Ising ring of six spins with a uniform cavity mode

With Pauli matrices X, Y, Z, and no cut-off on the quanta, whose energy is the unit,
H = h + a†a + gV(a + a†), g = 0.2,
h = 0.5(X₁ + X₂ + X₃ + X₄ + X₅ + X₆) + Z₁Z₂ + Z₁Z₆ + Z₂Z₃ + Z₃Z₄ + Z₄Z₅ + Z₅Z₆,
V = X₁ + X₂ + X₃ + X₄ + X₅ + X₆.
Enclose the lowest energy E.

Bounds are rounded outwards (lower ones down, upper ones up). Gaps come from the printed numbers.

h has the lowest level −6.3847. With |A|² = A†A, dropping |a + gV|² leaves h − 0.04V² ≥ −6.822, where
V² = 6 + 2(X₁X₂ + X₁X₃ + X₁X₄ + X₁X₅ + X₁X₆ + X₂X₃ + X₂X₄ + X₂X₅ + X₂X₆ + X₃X₄ + X₃X₅ + X₃X₆ + X₄X₅ + X₄X₆ + X₅X₆).
The bound ignores the commutators
C = [h, V] = 2i(Y₁Z₂ + Z₁Y₂ + Y₁Z₆ + Z₁Y₆ + Y₂Z₃ + Z₂Y₃ + Y₃Z₄ + Z₃Y₄ + Y₄Z₅ + Z₄Y₅ + Y₅Z₆ + Z₅Y₆),
D = [V, C] = 8(Y₁Y₂ − Z₁Z₂ + Y₁Y₆ − Z₁Z₆ + Y₂Y₃ − Z₂Z₃ + Y₃Y₄ − Z₃Z₄ + Y₄Y₅ − Z₄Z₅ + Y₅Y₆ − Z₅Z₆),
C†C = 48 + 8(X₁X₂ + Y₁Y₃ + Z₁Z₃ + Y₁Y₅ + Z₁Z₅ + X₁X₆ + X₂X₃ + Y₂Y₄ + Z₂Z₄ + Y₂Y₆ + Z₂Z₆ + X₃X₄ + Y₃Y₅ + Z₃Z₅ + X₄X₅ + Y₄Y₆ + Z₄Z₆ + X₅X₆) + 8(Y₁Z₂Y₃Z₄ + Y₁Z₂Z₃Y₄ + Z₁Y₂Y₃Z₄ + Z₁Y₂Z₃Y₄ + Y₁Y₂Z₃Z₆ + Y₁Z₂Y₃Z₆ + Z₁Y₂Z₃Y₆ + Z₁Z₂Y₃Y₆ + Y₁Z₂Y₄Z₅ + Y₁Z₂Z₄Y₅ + Z₁Y₂Y₄Z₅ + Z₁Y₂Z₄Y₅ + Y₁Z₂Y₅Z₆ + Y₁Z₂Z₅Y₆ + Z₁Y₂Y₅Z₆ + Z₁Y₂Z₅Y₆ + Y₁Y₃Z₄Z₆ + Y₁Z₃Y₄Z₆ + Z₁Y₃Z₄Y₆ + Z₁Z₃Y₄Y₆ + Y₁Y₄Z₅Z₆ + Y₁Z₄Y₅Z₆ + Z₁Y₄Z₅Y₆ + Z₁Z₄Y₅Y₆ + Y₂Z₃Y₄Z₅ + Y₂Z₃Z₄Y₅ + Z₂Y₃Y₄Z₅ + Z₂Y₃Z₄Y₅ + Y₂Z₃Y₅Z₆ + Y₂Z₃Z₅Y₆ + Z₂Y₃Y₅Z₆ + Z₂Y₃Z₅Y₆ + Y₃Z₄Y₅Z₆ + Y₃Z₄Z₅Y₆ + Z₃Y₄Y₅Z₆ + Z₃Y₄Z₅Y₆).

Eigenstates have ⟨[H, Va]⟩ = ⟨(C − V)a − gV²⟩ = 0. Adding cg times this and its adjoint turns the square into |a + g(1 − c)V − gcC|², and leaves h − g²[(1 + c²)V² − c(1 − c)D + c²C†C]. Its lowest level, a lower bound on E for any c, is at least −6.741 at c = 0.05, −6.691 at 0.1, −6.672 at 0.15, −6.685 at 0.2 and −6.730 at 0.25 (near the best of eleven values tried, 20 ms in all). For c = 0.15 the operator is
h − 0.0409V² + 0.0051D − 0.0009C†C.

The adiabatic bound works with the coordinate q = (a + a†)/2 instead. The zero-point energy of an oscillator of frequency κ gives a†a ≥ (1 − κ²)q² − (1 − κ)/2, and what is left can be minimized at each q. The lowest level of h + 0.4qV is concave in q, so it lies above its chords, and its slope is at most 2.4 in size. At q = −1.4, −1.2, …, 1.4 it is at least −6.006, −6.001, −6.016, −6.049, −6.102, −6.176, −6.269, −6.385, −6.525, −6.69, −6.884, −7.108, −7.364, −7.652, −7.967. With κ = 0.5 the worst piece is −6.084 − 1.28q + 0.75q² − 0.25, at q ≈ 0.853, so E ≥ −6.881. A finer and wider grid gives −6.877 at κ = 0.45, and a coherent state at q = 0.5 gives E ≤ −6.532.

Ritz gives −6.540 with 1 quantum, −6.587 with 2, −6.60550 with 4 and −6.6064357 with 8. From below, E ≥ x if every 64×64 pivot Fₙ = h + n − x − (n + 1)g²VFₙ₊₁⁻¹V is positive, where a completed square shows Fₙ ≥ n/2 for large n. With that and Ritz at 18 quanta, E is in [−6.6064362, −6.6064361] (0.1 s). Relative to the shift from h's level (≈ 0.222) the gaps are 97% (square), 30% (commutator) and 122% (adiabatic).

uncertified means | h | V² | D | C†C
lowest level at c = 0 | −6.28 | 13.59 | 48.18 | 89.03
at c = 0.15 | −6.27 | 13.69 | 47.07 | 90.90
Ritz state, with ⟨a†a⟩ ≈ 0.27 | −6.23 | 13.08 | 45.98 | 95.70

As g varies, with the lower bounds on the left:
g | square | commutator (c) | adiabatic (κ) | E | coherent state
0.05 | −6.407 | −6.398 (0.15) | −6.472 (0.9) | [−6.395, −6.394] | −6.391
0.1 | −6.478 | −6.441 (0.15) | −6.575 (0.8) | [−6.427, −6.426] | −6.412
0.15 | −6.607 | −6.523 (0.15) | −6.703 (0.65) | [−6.490, −6.489] | −6.453
0.2 | −6.822 | −6.672 (0.15) | −6.877 (0.45) | [−6.607, −6.606] | −6.532
0.3 | −7.737 | −7.507 (0.1) | −7.769 (0.1) | [−7.374, −7.373] | −7.295
0.4 | −9.685 | −9.510 (0.1) | −9.891 (0.05) | [−9.425, −9.424] | −9.401